How a potential on C2 polarizes the rest of BH₂CHCHCHCH₂

C₄H₇B is the planar all-trans zigzag BH₂–CH–CH–CH–CH₂, numbered 1 to 5 in that order. Its chain bonds lie in the yz plane at ±30° to +y, with the even atoms towards +z, and all its angles are 120°. It has B1–C2 = 1.54, C2–C3 = 1.37, C3–C4 = 1.46, C4–C5 = 1.35, B–H = 1.19 and C–H = 1.09 Å. Ĥ is the Coulomb Hamiltonian of 4 π electrons (32 more are frozen) in 5 orbitals: π₁² π₂² of Hartree–Fock (RHF) in cc-pVDZ, and the 3 virtual π combinations closest to the STO-3G space. Its rounded integrals define a finite-basis problem, not the continuum one. Energies are in Eh, with totals counted from E(RHF) = −180.192 Eh. The Fock levels are π₁ −0.448 (34% on C4), π₂ −0.329 (35% on C2), π₃ 0.142 (38% on B1), π₄ 0.291 (37% on B1) and π₅ 0.399. Percentages are uncertified weights of orbitals on atoms and, below, of vectors in excitations i → a of the RHF determinant (only the largest are listed).

ψ is the lowest of 50 ¹A′ states (in Cs), with energy E₀. Let O_b be the number of π electrons on atom b, in Löwdin-orthogonalized projections of the valence STO-3G functions. Adding −εO_a to Ĥ, where a is C2, changes ⟨O_b⟩ by εR_b to first order. Bound R_b, first when b is C5. Bounds are rounded outwards. Widths are taken from the printed bounds; other table entries, intermediate steps and diagnostics use unrounded values.

As an exception, the self-response's ratio to the uncoupled one comes from the printed numbers. Its range is rounded outwards.

R_b = 2⟨f|K⁻¹|g⟩, where K = Ĥ − E₀, and f and g are the parts of O_aψ and O_bψ orthogonal to ψ. An untimed diagonalization, then verified, supplies ψ and the gap in K ⪰ Δ for each symmetry in which f has a part:
symmetry | states | lowest state | Δ | f consists of | ‖f‖ | ‖g‖ | ⟨f, g⟩
¹A′ | 49 | 74% π₂ → π₃ | 0.308 | 41% π₂ → π₅ and 19% π₁ → π₅ | 0.5978 | 0.5618 | −0.0222

For any x and y, with residuals r = f − Kx and s = g − Ky, J = ⟨f, y⟩ + ⟨x, s⟩ is off by ⟨r|K⁻¹|s⟩. As ‖2K⁻¹ − 1/Δ‖ ≤ 1/Δ, R_b lies in 2J + (⟨r, s⟩ ± ‖r‖‖s‖)/Δ (Barnsley–Robinson). With x = y = 0 this is (−0.02218 ± 0.5978×0.5618)/0.308 ≈ [−1.17, 1.02]. Taking x = f/ω, with f's mean excitation energy ω = 0.504, and y likewise, gives −0.1622 + (−0.005012 ± 0.1151×0.1045)/0.308 ≈ [−0.218, −0.139]. Later rows make J stationary in larger spaces: the span of O_cψ over all atoms c, or excitations of the determinant. Widths are relative to the uncertified R_b = −0.190.
x and y | dimension | ms | 2J | centre shift | ± | R_b | relative width | R_a
x = y = 0 | 0 | 0.8 | 0 | −0.072 | 1.09 | [−1.17, 1.02] | 1150% | [0.00, 2.33]
x ∝ f, y ∝ g | 1 | 0.8 | −0.1622 | −0.0163 | 0.0391 | [−0.218, −0.139] | 42% | [1.419, 1.506]
span of all O_cψ | 4 | 1 | −0.1894 | −0.0011 | 0.0153 | [−0.206, −0.175] | 16% | [1.442, 1.499]
singles | 6 | 1 | −0.188 | 0.007 | 0.246 | [−0.43, 0.07] | 263% | [1.27, 1.86]
up to doubles | 27 | 1 | −0.194 | 0.009 | 0.184 | [−0.37, 0.00] | 195% | [1.37, 1.78]
up to triples | 43 | 1 | −0.1897 | −0.00081 | 0.00179 | [−0.1924, −0.1887] | 1.9% | [1.466, 1.490]

2J is no bound off the diagonal: it is too high in the row 'x ∝ f, y ∝ g' and too low in 'up to doubles'. The 4 vectors made from the correlated ψ give an interval 12 times narrower than the 27 excitations of the determinant.

For all atoms, beside the uncertified sum over uncoupled RHF orbitals:
b | bonds from C2 | ⟨f, g⟩ | uncoupled | x ∝ f, y ∝ g | span of all O_cψ | up to triples | first of all the trial spaces to fix the sign
C2 | 0 | 0.3574 | 1.500 | [1.419, 1.506] | [1.442, 1.499] | [1.466, 1.490] | x ∝ f, y ∝ g
B1 | 1 | −0.0826 | −0.127 | [−0.312, −0.244] | [−0.282, −0.250] | [−0.283, −0.257] | x ∝ f, y ∝ g
C3 | 1 | −0.2512 | −1.146 | [−1.07, −0.95] | [−1.052, −0.994] | [−1.038, −1.017] | x ∝ f, y ∝ g
C4 | 2 | −0.0014 | 0.025 | [−0.025, 0.036] | [−0.006, 0.025] | [0.0079, 0.0128] | up to triples
C5 | 3 | −0.0222 | −0.252 | [−0.218, −0.139] | [−0.206, −0.175] | [−0.1924, −0.1887] | x ∝ f, y ∝ g

The signs provably alternate with the number of bonds. By the best bounds on R_a, the self-response is 0.97 to 1.00 times the uncoupled one.